Heat-bath dynamics of the Blume–Emery–Griffiths chain

Each site of an infinite chain has a spin +, 0 or −. A configuration's weight has a factor 4 for each bond ++ or −− and 2 for each spin +. At rate 1 each site is redrawn given all the others. Bound the generator's gap Δ in equilibrium.

All bounds are rounded outwards (lower ones down, upper ones up). The percentage width comes from the printed bounds.

Minus the generator is H = Σhᵢ, with projectors hᵢ = 1 − (conditional average over site i). In each context, with a dot for that site, the odds of +:0:− are
32:1:1 in +·+
8:1:1 in +·0 0·+
8:1:4 in +·− −·+
2:1:1 in 0·0
2:1:4 in 0·− −·0
2:1:16 in −·−

Path coupling gives Δ ≥ κ if a one-site difference between two copies always heals faster, by κ, than it spreads. The difference heals at rate 1, and spreads at the total variation by which it shifts a neighbour's law. When the site beyond is +, 0, −, that is:
difference | either side | worst total
+/0 | 12/85, 3/10, 30/91 | 60/91
+/− | 72/221, 18/35, 132/247 | 264/247
0/− | 27/130, 9/28, 36/133 | 9/14
So κ = 1 − 264/247 = −17/247, which fails.

On 2 free sites (in parentheses) between fixed ones, the slowest blocks of H are
0(++,+0,+−,0+,00,0−,−+,−0,−−)− (and 1 more with this spectrum): eigenvalues 0, 0.491, 0.898, 1.10, 1.51, …
−(++,+0,+−,0+,00,0−,−+,−0,−−)−: [[1330,−133,−532,−133,0,0,−532,0,0], [−1064,2831,−532,0,−247,0,0,−988,0], [−1064,−133,2744,0,0,−91,0,0,−1456], [−1064,0,0,2831,−247,−988,−532,0,0], [0,−494,0,−494,2964,−988,0,−988,0], [0,0,−182,−494,−247,2379,0,0,−1456], [−1064,0,0,−133,0,0,2744,−91,−1456], [0,−494,0,0,−247,0,−182,2379,−1456], [0,0,−182,0,0,−91,−182,−91,546]]/1729, characteristic polynomial x(x − 2)⁴(1729x² − 2420x + 763)(1729x² − 4496x + 2839), eigenvalues 0, 0.480, 0.920, 1.08, 1.52, …

A short certificate, checked exactly, is M = {h₁,h₂} + ΣᵢΣ_P aᵢ(P) Pᵢ ≥ 0, where h = ΣP, with one projector P for each context:
context | a₁, a₂ | 1 − Σa
+·+, 0·0, 0·− | 0.4, 0.49 | 0.11
+·0 | 0.3, 0.59 | 0.11
+·− | 0.22, 0.67 | 0.11
0·+ | 0.6, 0.29 | 0.11
−·+ | 0.65, 0.24 | 0.11
−·0 | 0.48, 0.41 | 0.11
−·− | 0.45, 0.44 | 0.11
The anticommutators have total weight 1 at distance 1, as in H², and farther terms commute and have products ≥ 0. So the translates of M add up to at most H² − 0.11H, and Δ ≥ 0.11.

The transfer matrix on +, 0, − is [[8,1,1], [2,1,1], [2,1,4]]. From x³ − 13x² + 39x − 18 = 0 its top eigenvalue is 8.801, with left vector (1, 0.1591, 0.2414) and right (1, 0.3183, 0.4829). Unrounded, these give P(++) = 0.7787, P(+0) = 0.0310, P(+−) = 0.0470, P(0+) = 0.0310, P(00) = 0.0049, P(0−) = 0.0075, P(−+) = 0.0470, P(−0) = 0.0075, P(−−) = 0.0454.

Upper bounds. A test function Σₓe^(ikx)uₓ gives Δ ≤ f/S, its Dirichlet form over its variance, per site. Below, [w] is 1 where the string w occurs and 0 elsewhere. For u = spin at k = 0, f sums probability × rate × |change|² over one direction of each move that contributes: +(0→+)+ 0.0221 × 16/17 × 1; +(0→+)0 0.00352 × 4/5 × 1; +(0→+)− 0.00534 × 8/13 × 1; +(−→+)+ 0.0221 × 16/17 × 4; +(−→+)0 0.00352 × 4/5 × 4; +(−→+)− 0.0214 × 8/13 × 4; +(−→0)+ 0.0221 × 1/34 × 1; +(−→0)0 0.00352 × 1/10 × 1; +(−→0)− 0.0214 × 1/13 × 1; 0(0→+)+ 0.00352 × 4/5 × 1; 0(0→+)0 0.000560 × 1/2 × 1; 0(0→+)− 0.000850 × 2/7 × 1; 0(−→+)+ 0.00352 × 4/5 × 4; 0(−→+)0 0.000560 × 1/2 × 4; 0(−→+)− 0.00340 × 2/7 × 4; 0(−→0)+ 0.00352 × 1/10 × 1; 0(−→0)0 0.000560 × 1/4 × 1; 0(−→0)− 0.00340 × 1/7 × 1; −(0→+)+ 0.00534 × 8/13 × 1; −(0→+)0 0.000850 × 2/7 × 1; −(0→+)− 0.00129 × 2/19 × 1; −(−→+)+ 0.0214 × 8/13 × 4; −(−→+)0 0.00340 × 2/7 × 4; −(−→+)− 0.0206 × 2/19 × 4; −(−→0)+ 0.0214 × 1/13 × 1; −(−→0)0 0.00340 × 1/7 × 1; −(−→0)− 0.0206 × 1/19 × 1. S is the Fourier sum of the covariances at all distances, and both come from unrounded values. The best few distinct bounds from each length of string, with k the best multiple of π/2 or π/3 for each u:
u | mean | covariance at distance 0, 1, … | k | S | f | Δ ≤
spin | 0.757 | 0.384, 0.157, 0.0649 | 0 | 0.920 | 0.269 | 0.293
[+] | 0.857 | 0.123, 0.0448, 0.0181 | 0 | 0.274 | 0.0911 | 0.333
[−] | 0.0999 | 0.0899, 0.0354, 0.0145 | 0 | 0.210 | 0.0640 | 0.305
[+] − [0] | 0.813 | 0.239, 0.0602, 0.0224 | 0 | 0.435 | 0.200 | 0.460
[++] | 0.779 | 0.172, 0.101, 0.0370 | 0 | 0.500 | 0.211 | 0.422
[−−] | 0.0454 | 0.0433, 0.0186, 0.00732 | 0 | 0.1053 | 0.04552 | 0.433
[+++] | 0.708 | 0.207, 0.142, 0.0838 | 0 | 0.7623 | 0.3777 | 0.496
[−−−] | 0.0206 | 0.0202, 0.00895, 0.00384 | 0 | 0.05091 | 0.02825 | 0.555
Optimizing u on 2, 3, 4, 5 sites (6, 18, 54, 162 parameters, 0.1 s) gives Δ ≤ 0.287, 0.281, 0.279, 0.279 at k = 0.

Lower bounds. Let εₘ be the least nonzero level of m consecutive terms with the worst fixed boundary. Terms more than 1 apart commute, so their products are ≥ 0, and ‖h‖ ≤ 1. Squaring the block and adding its translates, as Knabe did, then gives Δ ≥ (mεₘ − 1)/(m − 1). Gosset and Mozgunov's weights j(m + 1 − j) on the terms give (35/32)(ε₅ − 1/7) at m = 5. More flexibly, a semidefinite program makes Σᵢⱼhᵢhⱼ/(m − |i − j|) − γΣhᵢ/m + Y⊗1 − 1⊗Y ≥ 0 on the block, where Y acts on the excited states of m − 1 terms, within each class of strings that they connect. Over all translates Y cancels and only distant products are missing, so H² ≥ γH and Δ ≥ γ.
m | largest matrix | εₘ ≥ | that boundary | Knabe | Gosset–Mozgunov | unknowns in Y | γ | seconds
2 | 9 | 0.4796 | −…− | none | none | 27 | 0.122 | 0.04
3 | 27 | 0.3231 | −…− | none | 0.0320 | 324 | 0.194 | 0.1
4 | 81 | 0.2689 | −…− | 0.0252 | 0.0820 | 3159 | 0.239 | 7
5 | 243 | 0.2506 | −…− | 0.0632 | 0.117 | – | not run | 0.2

What mattered at m = 3. Each version of that inequality is limited by a worst block state (uncertified), whose products at distance 0, 1, … add up to about the best γ, in units of its energy. With Y = 0 it has 25, 50, 25% of its energy on successive terms, whereas Y forces equal shares.
version | % of its energy in the leading contexts | products by distance | γ
Y = 0 | −·−: 35, +·−: 25, −·+: 25, 0·−: 5, the rest: 10 | 1.000, −1.017, 0.007 | none
no products beyond distance 1 | −·−: 27, +·−: 25, −·+: 25, 0·−: 6, the rest: 17 | 1.000, −0.870 | 0.130
full | +·−: 27.3, −·+: 27.3, −·−: 19.2, +·+: 10.1, the rest: 16.1 | 1.000, −0.831, 0.025 | 0.194

So 0.239 ≤ Δ ≤ 0.279, a width of 14% of the upper bound.